A two-dimensional donor in a 60° sector: hypervirial bounds

In effective atomic units, H = −½∇² − 2/r acts in the 2D continuum region r < 1.5, 0 < φ < π/3, with ψ = 0 at r = 1.5 and ψ = 0 on the flat part of the boundary. Use moments of the density to locate E, the second level with the angular factor sin 3φ, and its force on the wall at r = R = 1.5, meaning −∂E/∂R at fixed potential. Levels are counted within that sector.

Bounds, including intermediate ones, are rounded outwards (lower ones down, upper ones up). Gaps come from the printed numbers.

With r = 1.5x and e = 4.5E, u = √r × (radial function) obeys −u″ + Qu = eu, where Q = (35/4)/x² − 6/x. Let ∫u² dx = 1 and w = u′(1)². For g(0) = 0, the commutator with g∂ + ∂g gives ⟨Dg⟩ = g(1)w, where Dg = ½g‴ + 2(e − Q)g′ − Q′g. So
  g = x: w = 2e + 6⟨1/x⟩
  g = x²: w = 4e⟨x⟩ − (35/2)⟨1/x⟩ + 18
  g = x³: w = 6e⟨x²⟩ − 32 + 30⟨x⟩
  g = x⁴: w = 8e⟨x³⟩ − (81/2)⟨x⟩ + 42⟨x²⟩
  g = x⁵: w = 10e⟨x⁴⟩ − 40⟨x²⟩ + 54⟨x³⟩
  g = x⁶: w = 12e⟨x⁵⟩ − (55/2)⟨x³⟩ + 66⟨x⁴⟩
  g = x⁷: w = 14e⟨x⁶⟩ + 78⟨x⁵⟩
  g = x⁸: w = 16e⟨x⁷⟩ + (91/2)⟨x⁵⟩ + 90⟨x⁶⟩
If Dg > 0 inside and g(1) ≤ 0, the two sides have opposite signs, so no level has that e. Dg is linear in e, so checking two energies excludes all between. The windows below are placed knowing the levels, from local-energy bounds.

g = 5x − 75x² + 481x³ − 1645x⁴ + 3147x⁵ − 3352x⁶ + 1853x⁷ − 414x⁸ has g(1) = 0 and
  x·Dg = e(10x − 300x² + 2886x³ − 13160x⁴ + 31470x⁵ − 40224x⁶ + 25942x⁷ − 6624x⁸) + 2685/2 − 16742x + (162105/2)x² − 194970x³ + 262118x⁴ − 221232x⁵ + 125697x⁶ − 37260x⁷.
At e = 44 that is 2685/2 − 16302x + (135705/2)x² − 67986x³ − 316922x⁴ + 1163448x⁵ − 1644159x⁶ + 1104188x⁷ − 291456x⁸, which stays above 3.4 on 0 < x < 1, coming closest near x = 0.54.
At e = 55 that is 2685/2 − 16192x + (129105/2)x² − 36240x³ − 461682x⁴ + 1509618x⁵ − 2086623x⁶ + 1389550x⁷ − 364320x⁸, which stays above 1.9 on 0 < x < 1, coming closest near x = 0.84.
This excludes 44 ≤ e ≤ 55.

g = 10x − 141x² + 837x³ − 2501x⁴ + 3413x⁵ − 6309x⁷ + 8321x⁸ − 4596x⁹ + 966x¹⁰ has g(1) = 0 and
  x·Dg = e(20x − 564x² + 5022x³ − 20008x⁴ + 34130x⁵ − 88326x⁷ + 133136x⁸ − 82728x⁹ + 19320x¹⁰) + 5055/2 − 29322x + (252801/2)x² − 241562x³ + 184302x⁴ − (226993/2)x⁶ + 234138x⁷ − 273177x⁸ + 110124x⁹.
At e = 60 that is 5055/2 − 28122x + (185121/2)x² + 59758x³ − 1016178x⁴ + 2047800x⁵ − (226993/2)x⁶ − 5065422x⁷ + 7714983x⁸ − 4853556x⁹ + 1159200x¹⁰, which stays above 1 on 0 < x < 1, coming closest near x = 0.51.
At e = 64 that is 5055/2 − 28042x + (180609/2)x² + 79846x³ − 1096210x⁴ + 2184320x⁵ − (226993/2)x⁶ − 5418726x⁷ + 8247527x⁸ − 5184468x⁹ + 1236480x¹⁰, which stays above 1.1 on 0 < x < 1, coming closest near x = 0.48.
This excludes 60 ≤ e ≤ 64.

Local-energy bounds show that the second level is the only one between e = 64 and 120, with the next Δ ≈ 72.5 higher. For each degree of g, linear programs extend chains of excluded windows inwards from those two values until the steps become small, each aimed part of the way to the known level and checked exactly. On what is left, any g with g(1) = 1 puts w between the extremes of Dg.
degree | new windows | e ≥ | e ≤ | gap/Δ | w ≥ | w ≤ | seconds
4 | 0 | 64 | 120 | 0.77 | – | – | 0.05
6 | 0 | 64 | 120 | 0.77 | – | – | 0.07
8 | 0 | 64 | 120 | 0.77 | – | – | 0.09
10 | 5 | 74 | 120 | 0.63 | – | – | 0.2
12 | 14 | 81.6 | 90.7 | 0.13 | 174 | 193 | 0.6
14 | 13 | 82.9 | 84.1 | 0.017 | 177.7 | 179.9 | 0.7
16 | 12 | 83.51 | 83.64 | 0.0018 | 178.84 | 179.08 | 0.9
The best of these give 18.557 ≤ E ≤ 18.587, and the force w/(2R³) = w/6.75 lies between 26.494 and 26.531.

The eigenfunction has e ≈ 83.6, ⟨1/x⟩ ≈ 1.969, ⟨x⟩ ≈ 0.5846 and ⟨x²⟩ ≈ 0.3857 (uncertified), so the first relation reads w ≈ 167.2 + 11.8 ≈ 179.